Moment hierarchy for the spin-1 Heisenberg model on the honeycomb lattice with third-neighbour bonds, J = (1, 0.3)

Spins 1 sit on the infinite honeycomb lattice with third-neighbour bonds. Its 2D cell has two sites (A1, A2), and A2(−1,0) is A2 shifted by (−1,0) cells. Each cell's six bonds form two symmetry classes:
class 1, J₁ = 1: A1–A2, A1–A2(−1,0), A1–A2(0,−1) (first neighbours, making a connected net)
class 2, J₂ = 0.3: A1–A2(1,−1), A1–A2(−1,1), A1–A2(−1,−1) (third neighbours, making separate nets)
H = Σ J Sᵢ·Sⱼ counts each bond once, with ħ = 1. Bound the ground-state energy per site, e.

Bounds and proved ranges are rounded outwards (lower ends down, upper ends up), and a tiny safety margin can shift even round values. Gaps and percentages come from the printed numbers.

Let c₁, c₂ be the means of ⟨S·S⟩ over each class. Then e = 1.5 c₁ + 0.45 c₂. Squares give a first bound. Their four-spin terms cancel by S×S = iS, and an unbonded pair is given its extreme S·S.
Let S be A1's spin, and L₁ the sum over A2, A2(−1,0), A2(0,−1) and L₂ the sum over A2(1,−1), A2(−1,1), A2(−1,−1). For U = −4.69 S − L₁ − 0.28 L₂ + iS×(L₁ + 0.28 L₂) and V = 4.69 + S·(L₁ + 0.28 L₂),
  0 ≤ U†·U + V² = 65.9883 + 25.14 S·L₁ + 7.644 S·L₂ + 3L₁² + 1.68 L₁·L₂ + 0.2352 L₂².
On average S·L₁ = 3c₁, S·L₂ = 3c₂, L₁² ≤ 12, L₁·L₂ ≤ 9 and L₂² ≤ 12, so 75.42 c₁ + 22.932 c₂ ≥ −119.9307.
Multiplying by 0.01989 gives e ≥ −2.38543 + R, with the remainder R = −0.00011 c₁ − 0.00612 c₂ (rounded away from zero). Since c₁ ≤ 1 and c₂ ≤ 1, R ≥ −0.00623. So e ≥ −2.3917.

Any state bounds e from above. These repeat a unit along the given cell vectors, perhaps with commuting or disjoint gates on top, so that interval arithmetic can evaluate them on the infinite lattice.
optimized unit | repeated by | e ≤
two unentangled spins | (1,0) (0,1) | −1.95 + 10⁻⁶
two spins with 6 commuting gates exp(−iθSᶻSᶻ), one a bond, in local axes | (1,0) (0,1) | −2.1738
one 10-site cluster | (2,−3) (1,1) | −2.1292
one 10-site cluster joined by two 3-site and two 2-site gates | (2,−3) (1,1) | −2.1938

The matrix ⟨P†Q⟩ over any list of operators is positive semidefinite in every state. A ground state averaged over symmetries keeps its energy, so entries can be equated under translations and 12 point operations, and many vanish or coincide by spin symmetries and time reversal. Optimizing over the remaining entries, or moments, is a semidefinite program, whose dual certificate is verified in interval arithmetic. The list is centred on A1, with 1 included, and reach is the sum of an operator's sites' distances from the centre, in bonds. For example, with A1, A2, A2(1,−1) as sites 0 to 2, the matrix's real part, summed over components, includes
P \ Q | S₀ | S₁ | S₂ | iS₀×S₁ | iS₀×S₂
S₀ | 2 | c₁ | c₂ | −c₁ | −c₂
S₁ | c₁ | 2 | ⟨S₁·S₂⟩ | c₁ | 0
S₂ | c₂ | ⟨S₁·S₂⟩ | 2 | 0 | c₂
iS₀×S₁ | −c₁ | c₁ | 0 | 4 − c₁ − ⟨(S₀·S₁)²⟩ | 2⟨S₁·S₂⟩ − Re⟨(S₀·S₁)(S₀·S₂)⟩
iS₀×S₂ | −c₂ | 0 | c₂ | 2⟨S₁·S₂⟩ − Re⟨(S₀·S₁)(S₀·S₂)⟩ | 4 − c₂ − ⟨(S₀·S₂)²⟩

rung | operators added (how many) | moments | e ≥ | relative gap to −2.1938 | uncertified c₁, c₂ | seconds
1 | Sᵢ to reach 1 (7) | 5 | −3.9001 | 78% | −2.00, −2.00 | <0.1
2 | Sᵢ to reach 3 (55) | 33 | −3.9001 | 78% | −2.00, −2.00 | <0.1
3 | Sᵢ·Sⱼ on bonds to reach 3 (36) | 86 | −3.9001 | 78% | −2.00, −2.00 | <0.1
4 | Sᵢ×Sⱼ on bonds to reach 5 (114) | 350 | −2.2942 | 4.6% | −1.23, −1.00 | 0.5
5 | rank-2 SᵢSⱼ on bonds to reach 3 (36) | 350 | −2.2936 | 4.5% | −1.23, −0.99 | 0.5
6 | products of spins two steps apart to reach 2 (99) | 1043 | −2.2526 | 2.7% | −1.22, −0.95 | 1
7 | three-spin products to reach 2 (60) | 1175 | −2.2495 | 2.5% | −1.21, −0.95 | 2
8 | Sᵢ to reach 4 (97); Sᵢ·Sⱼ on bonds to reach 9 (366); Sᵢ×Sⱼ on bonds to reach 7 (216); rank-2 SᵢSⱼ on bonds to reach 7 (216); three-spin products to reach 3 (180) | 4151 | −2.2411 | 2.2% | −1.21, −0.95 | 48
Rank 2 is the symmetric traceless part of the tensor product, and pairs two steps apart get all three products. Three-spin products live on connected triples, as Sᵢ(Sⱼ·Sₖ) and Sᵢ·(Sⱼ×Sₖ). The levels of a three-arm star require 3c₁ ≥ −4, but rungs 1, 2 and 3 have −6.00, −6.00 and −6.00. Rung 4 has −3.69. Here and below, a list inherits the bound of any list that it contains, where that is higher than its own solve gave.

Starting from rung 7's −2.2495, each group of operators is either dropped or extended by one shell, and the extensions' gains were used to choose rung 8:
operators | e ≥ if dropped | next reach (how many) | moments | e ≥ if extended
Sᵢ | −2.3082 | 4 (97) | 1518 | −2.2479
Sᵢ·Sⱼ on bonds | −2.2606 | 5 (114) | 1423 | −2.2492
Sᵢ×Sⱼ on bonds | −2.2990 | 7 (216) | 1851 | −2.2457
rank-2 SᵢSⱼ on bonds | −2.2495 | 5 (114) | 1423 | −2.2495
products of spins two steps apart | −2.2598 | not run | – | –
three-spin products | −2.2526 | 3 (180) | 2036 | −2.2463
Dropping Sᵢ costs most, 0.0587 or 105% of that rung's gap. Of the extensions that were run, that of Sᵢ×Sⱼ on bonds gains most, 0.0038 or 6.8% of that rung's gap.

Rung 8 raises the −2.3917 worked out above to −2.2411, with a separate certificate that isn't printed. So −2.2411 ≤ e ≤ −2.1938, which is 0.2438 to 0.2911 below the unentangled state's −1.95. Quantum Monte Carlo on 968 sites at temperature 1/20 gives an uncertified −2.2249 ± 0.0006, 34% of the way from the lower bound to the upper. Minimizing and maximizing a mean under rung 7 and e ≤ −2.1938 bounds it too.
symmetry-averaged mean | rung 8, uncertified | best trial state | proved range
c₁ | −1.209 | −1.194 | −1.237 to −1.132
c₂ | −0.950 | −0.895 | −1.100 to −0.754
S·S on A1–A1(1,0) (2 steps) | 0.912 | not run | 0.789 to 0.982
S·S on A1–A1(1,1) (2 steps) | 0.832 | not run | 0.604 to 0.965
S·S on A1–A2(1,0) (3 steps) | −0.852 | not run | −1.019 to −0.628
S·S on A1–A2(2,−1) (3 steps) | −0.818 | not run | −1.022 to −0.515
S·S on A1–A1(2,1) (4 steps) | 0.800 | not run | not run

At other values of the spin S, rung 7 and a state with commuting gates, its repeating unit and angles chosen afresh for each row, give these bounds, beside the rung's uncertified means, all divided by S²:
S | e/S² ≥ | e/S² ≤ | relative gap | c₁ | c₂ | S·S on A1–A1(1,0)
1/2 | −2.5994 | −2.4283 | 7.0% | −1.47 | −0.89 | 0.83
3/2 | −2.1434 | −2.0960 | 2.3% | −1.14 | −0.97 | 0.94
2 | −2.0926 | −2.0583 | 1.7% | −1.10 | −0.98 | 0.96
5/2 | −2.0629 | −2.0361 | 1.3% | −1.08 | −0.99 | 0.97
3 | −2.0434 | −2.0214 | 1.1% | −1.07 | −0.99 | 0.97